Rydberg blockade on a 22-site patch of the square lattice, at detuning Δ = 4

22 atoms sit on a square grid of spacing 1 (dots are empty):
  .  .  .  1  .
  .  2  3  4  5
  6  7  8  9  .
 10 11 12 13  .
 14 15 16 17  .
  . 18 19 20 21
  .  .  . 22  .
A radius of 1.6 blockades 59 pairs. No such pair may be doubly excited. In units of half the Rabi frequency, H = −Σ σˣᵢ − Δk on the allowed configurations, where k counts excited atoms and Δ = 4. Bound the lowest energy E₀.

Bounds, including those on Hψ/ψ, ⟨k⟩ and the cliques' levels, are rounded outwards (lower ones down, upper ones up). Widths come from the printed bounds.

Keeping the blockade only inside the cliques {1,4,5}, {2,3}, {6,7,10,11}, {8,9,12,13}, {14,15,18}, {16,17,19,20}, {21,22} enlarges the space, which can only lower the energy. Each clique is then a superatom whose drive grows as √size, with lowest level −(4 + √(16 + 4×4))/2 > −4.829, −(4 + √(16 + 4×3))/2 > −4.646 and −(4 + √(16 + 4×2))/2 > −4.45, so E₀ ≥ −3×4.829 − 2×4.646 − 2×4.45 = −32.679.

Off-diagonal elements are ≤ 0, so E₀ ≥ min Hψ/ψ for any ψ > 0 (Barta). The N(k) configurations with k excitations leave at most F(k) atoms free to be excited. Take ψ = 1.48ᵏ. Then Hψ/ψ (last column) is lowest for an excited set that leaves the most free:
k | N | such a set | its free atoms | F | −k/1.48 − 4k − 1.48F ≥
0 | 1 | {} | {1…22} | 22 | −32.56
1 | 22 | {1} | {2,6…22} | 18 | −31.32
2 | 172 | {1,2} | {9…22} | 14 | −30.08
3 | 602 | {1,2,9} | {10,11,14…22} | 11 | −30.31
4 | 973 | {1,9,17,22} | {2,6,7,10,11,14,15,18} | 8 | −30.55
5 | 673 | {1,2,9,17,22} | {10,11,14,15,18} | 5 | −30.78
6 | 150 | {1,2,9,17,18,22} | {10,11} | 2 | −31.02
7 | 4 | {1,2,9,10,17,18,22} | {} | 0 | −32.73
So this ψ gives E₀ ≥ −32.73. From above, ψ = 19ᵏ weights the rows by N×361ᵏ, mostly k = 6 (9.4%) and k = 7 (90.5%). The unrounded weights give ⟨k⟩ ≥ 6.9036, so E₀ ≤ −(4 + 2/19)⟨k⟩ ≤ −28.34.

Now let ψ be any function of k. Barta gives E₀ ≥ −31.53 if every ratio r(k) = ψ(k+1)/ψ(k) has F(k)r(k) ≤ 31.53 − 4k − k/r(k−1). Rounding each down:
  r(0) = 31.53/22 → 1.433
  r(1) = (31.53 − 4 − 1/1.433)/18 → 1.49
  r(2) = (31.53 − 8 − 2/1.49)/14 → 1.584
  r(3) = (31.53 − 12 − 3/1.584)/11 → 1.603
  r(4) = (31.53 − 16 − 4/1.603)/8 → 1.629
  r(5) = (31.53 − 20 − 5/1.629)/5 → 1.692
  r(6) = (31.53 − 24 − 6/1.692)/2 → 1.991
and finally 31.53 − 28 − 7/1.991 ≈ 0.014 ≥ 0. This is a tridiagonal eigenproblem with squared off-diagonals (k+1)F(k) = 22, 36, 42, 44, 40, 30, 14. Rayleigh's upper bound replaces F(k) by its mean (k+1)N(k+1)/N(k), giving 22, 2²×172/22 ≈ 31.3, 3²×602/172 ≈ 31.5, 4²×973/602 ≈ 25.9, 5²×673/973 ≈ 17.3, 6²×150/673 ≈ 8.02, 7²×4/150 ≈ 1.31.

Or each excited atom brings its own factor:
atoms | neighbours | factor | true occupation ≈
1, 22 | 1: {3,4,5} | 2 | 0.95
5, 21 | 5: {1,4,9} | 2 | 0.0002
2, 18 | 2: {3,6,7,8} | 1.99 | 0.95
6, 14 | 6: {2,7,10,11} | 2 | 0.0003
4, 20 | 4: {1,3,5,8,9} | 0.38 | 0.0002
10 | 10: {6,7,11,14,15} | 1.41 | 0.45
13 | 13: {8,9,12,16,17} | 1.42 | 0.0002
3, 19 | 3: {1,2,4,7,8,9} | 1.97 | 0.0001
9, 17 | 9: {3,4,5,8,12,13} | 1.99 | 0.95
7, 15 | 7: {2,3,6,8,10,11,12} | 0.35 | 0.0003
8, 16 | 8: {2,3,4,7,9,11,12,13} | 0.35 | 0.0001
11 | 11: {6,7,8,10,12,14,15,16} | 1.41 | 0.45
12 | 12: {7,8,9,11,13,15,16,17} | 1.42 | 0.0001
Of the 2597 configurations, none is worse than the first of these three:
  none excited, all free: −6×2 − 4×1.99 − 2×1.97 − 2×0.38 − 4×0.35 − 2×1.41 − 2×1.42 ≥ −31.720
  {3,5,6,13,14,19,21} excited, none free: −28 − 2/1.97 − 4/2 − 1/1.42 ≥ −31.720
  {3,5,6,12,14,19,21} excited, none free: −28 − 2/1.97 − 4/2 − 1/1.42 ≥ −31.720
So E₀ ≥ −31.720, against −32.73 with one factor.

Barta's and Rayleigh's bounds, each optimized separately, with parameters counted after symmetry and widths relative to the 1.8747 that driving provably gains below −28:
  ψ(k), from the two tridiagonal eigenvalues (7 parameters): [−31.5231, −28.4054], 166%
  a factor per excited atom (13 parameters): [−31.7188, −29.8743], 98.4%
  × a function of k (19 parameters, 0.2 s): [−30.2831, −29.8744], 22%
  × a factor per free atom (32 parameters, 0.4 s): [−29.9481, −29.8747], 3.9%
  × pair factors at distance 2 in the blockade graph (65 parameters, 1 s): [−29.9342, −29.8747], 3.2%
  eigenvector (all 2597 configurations): [−29.8748, −29.8747]

Eigenvectors also give E₀ ≥ −28.2352 at Δ = 3.75 and −31.5257 at 4.25. By concavity in Δ, the ground state's ⟨k⟩ lies between 4(29.8747 − 28.2352) = 6.558 and 4(31.5257 − 29.8747) = 6.604. So a measurement finds one of the 4 maximum independent sets with probability ≥ ⟨k⟩ − 6 ≥ 0.558 (numerically 0.65).